Stretching zero-point energy of trifluoroacetamide

Consider the 8 bonds of trifluoroacetamide (SMILES NC(=O)C(F)(F)F), leaving out all other motion: 1 is C–F (1.332 Å, a = 2.12 Å⁻¹); 2 is C–C (1.552 Å, a = 1.88 Å⁻¹); 3 is C–O (1.209 Å, a = 2.23 Å⁻¹); 4 is C–N (1.354 Å, a = 2.04 Å⁻¹); 5 is C–F (1.334 Å, a = 2.12 Å⁻¹); 6 is C–F (1.353 Å, a = 2.14 Å⁻¹); 7 is N–H (1.011 Å, a = 2.11 Å⁻¹); 8 is N–H (1.014 Å, a = 2.11 Å⁻¹). With Δrᵢ a bond's extension and aᵢ its Morse parameter, let xᵢ = aᵢΔrᵢ ∈ ℝ, pᵢ = −i∂/∂xᵢ and yᵢ = 1 − exp(−xᵢ). Wilson's kinetic matrix and B3LYP/def2-SVP force constants, rounded and without couplings under 0.4%, give symmetric matrices g and f. In cm⁻¹, H = p·gp + y·fy, with

p·gp = 10.3(p₁² + p₅²) + 9.93p₂² + 12.2p₃² + 10.9p₄² + 10.5p₆² + 79.8(p₇² + p₈²) − 3.9(p₁p₂ + p₁p₆ + p₅p₆) − 4p₁p₅ − 5.8p₂p₃ − 4.4p₂p₄ − 3.8p₂p₅ − 4.3p₂p₆ − 7.5p₃p₄ − 5.5p₄p₇ − 4.9p₄p₈ − 5.3p₇p₈,
y·fy = 37300y₁² + 28900y₂² + 69400y₃² + 46200y₄² + 36900y₅² + 32400y₆² + 42300y₇² + 41900y₈² + 3200y₁y₂ + 1100(y₁y₃ + y₃y₅ + y₃y₆) + 390y₁y₄ + 9800y₁y₅ + 9400(y₁y₆ + y₅y₆) + 7400y₂y₃ + 4600y₂y₄ + 3300y₂y₅ + 3100y₂y₆ − 630y₂y₇ + 14000y₃y₄ − 600y₃y₇ − 450y₃y₈ + 470y₄y₅ + 2100y₄y₆ + 700y₄y₇ + 1000y₄y₈ − 430y₆y₇ − 500y₇y₈.

Bound its lowest eigenvalue E. All claims are about this model, not about experiment.

Bounds, including any figure marked "at least", are rounded outwards (lower ones down, upper ones up); within lower bounds, ε and d·η/2 are rounded up. The percentages below come from the printed numbers.

Uncoupled, each bond would be a Morse oscillator with energy √(gᵢᵢfᵢᵢ) − gᵢᵢ/4, in all 617.256 + 533.220 + 917.102 + 706.909 + 613.923 + 580.642 + 1817.314 + 1808.607 = 7594.973. Since |2gᵢⱼpᵢpⱼ| ≤ ε(gᵢᵢpᵢ² + gⱼⱼpⱼ²) for ε = |gᵢⱼ|/√(gᵢᵢgⱼⱼ), and likewise for f, paying for the cross terms leaves the shares (0.424, −0.068, 0.41, 0.284, 0.429, 0.413, 0.872, 0.882) of the gᵢᵢ and (0.666, 0.693, 0.748, 0.754, 0.663, 0.631, 0.964, 0.977) of the fᵢᵢ. With a share that is negative, this way of separating the bonds gives no useful bound.

Completing a square with any vector field F(x) gives p·gp ≥ div F − F·g⁻¹F. Take F = N(y − η) for a matrix N with diagonal d, so that div F = Σdᵢ(1 − yᵢ), and put η = f⁻¹d/2. What remains is a quadratic form, and

E ≥ tr N − d·η/2 whenever f − Nᵀg⁻¹N ⪰ 0.

For N = diag(432.9, 213.5, 609.9, 403.2, 432.9, 400.9, 1716.4, 1723) that matrix has the pivots 14500, 21200, 26900, 24400, 11500, 9090, 3230, 6.48, and E ≥ 5932.7 − 40.35. The choice N = √(gf) makes the matrix vanish. Its trace is half the sum of the harmonic frequencies 748.4, 1147.8, 1215.1, 1258.9, 1378.6, 1858.6, 3595.5, 3737.9, which before their rounding is at least 7470.38. It has d = (596.94, 490.48, 892.38, 673.93, 593.69, 558.97, 1836.29, 1827.69) and η = (0.00601, 0.00655, 0.00554, 0.00552, 0.00602, 0.00644, 0.0219, 0.0219), whose unrounded values give d·η/2 ≤ 51.46.

From above, take the product of exp(−bᵢ(1 − mᵢ)xᵢ + bᵢyᵢ), with b = (60.18, 53.95, 75.42, 65.1, 59.85, 55.55, 23.02, 22.91) and means ⟨y⟩ = m = (0.00622, 0.00726, 0.00567, 0.00585, 0.00623, 0.00671, 0.0219, 0.0219). Its energy is 3772.55 (kinetic) + 3773.21 (variances) + 52.54 (m·fm). Ritz's method multiplies it by polynomials in y. Each distance below is to the best opposite bound, 7418.92 or 7420.1, relative to the anharmonic correction 51.46.

method | bound | distance | time
N diagonal | ≥ 5892.35 | 2970% | 50 ms
N on bonds that meet (32 entries) | ≥ 7387.7 | 63% | 90 ms
N full (64 entries) | ≥ 7418.92 | 2.3% | 60 ms
degree 0 (1 function) | ≤ 7598.4 | 349% | 70 ms
degree 2 (45 functions) | ≤ 7442.6 | 46% | 80 ms
degree 4 (495 functions) | ≤ 7423.0 | 7.9% | 100 ms
degree 6 (3003 functions) | ≤ 7420.1 | 2.3% | 400 ms

So 7418.92 ≤ E ≤ 7420.1 for trifluoroacetamide, and the uncoupled value is too high by at least 170.

Forcing some entries of N to zero, and maximizing its trace again, shows what the 5 kinds of pair with the largest |NᵢⱼNⱼᵢ| are worth; the loss is the fall in the lower bound. Couplings are relative to the geometric mean of the diagonal, and the correlation of the y's is the Ritz state's.

pairs | bonds | in g | in f | correlation | loss
(3,4) | C–O, C–N | −0.325 | 0.124 | −0.226 | 180
(2,3) | C–C, C–O | −0.263 | 0.083 | −0.173 | 140
(2,4) | C–C, C–N | −0.211 | 0.063 | −0.149 | 110
(2,6) | C–C, C–F | −0.211 | 0.051 | −0.135 | 110
(1,2) | C–F, C–C | −0.193 | 0.049 | −0.125 | 96

For other masses, recalculate the full N, and the Ritz value at degree 6 with b and m adapted to the new g. A deuteron on bond 7 makes g₇₇ = 42.59 and 6931.0 ≤ E ≤ 6932.2. A deuteron on bond 8 makes g₈₈ = 42.59 and 6933.6 ≤ E ≤ 6934.8. In this model deuterium therefore prefers bond 7 (N–H), by at least 1.4 cm⁻¹.

Gaps and ratios use the printed bounds unless stated. Intermediate decimals and uncertified values are each rounded from full precision. The final lower bound is that of the full N, kept to eight decimals.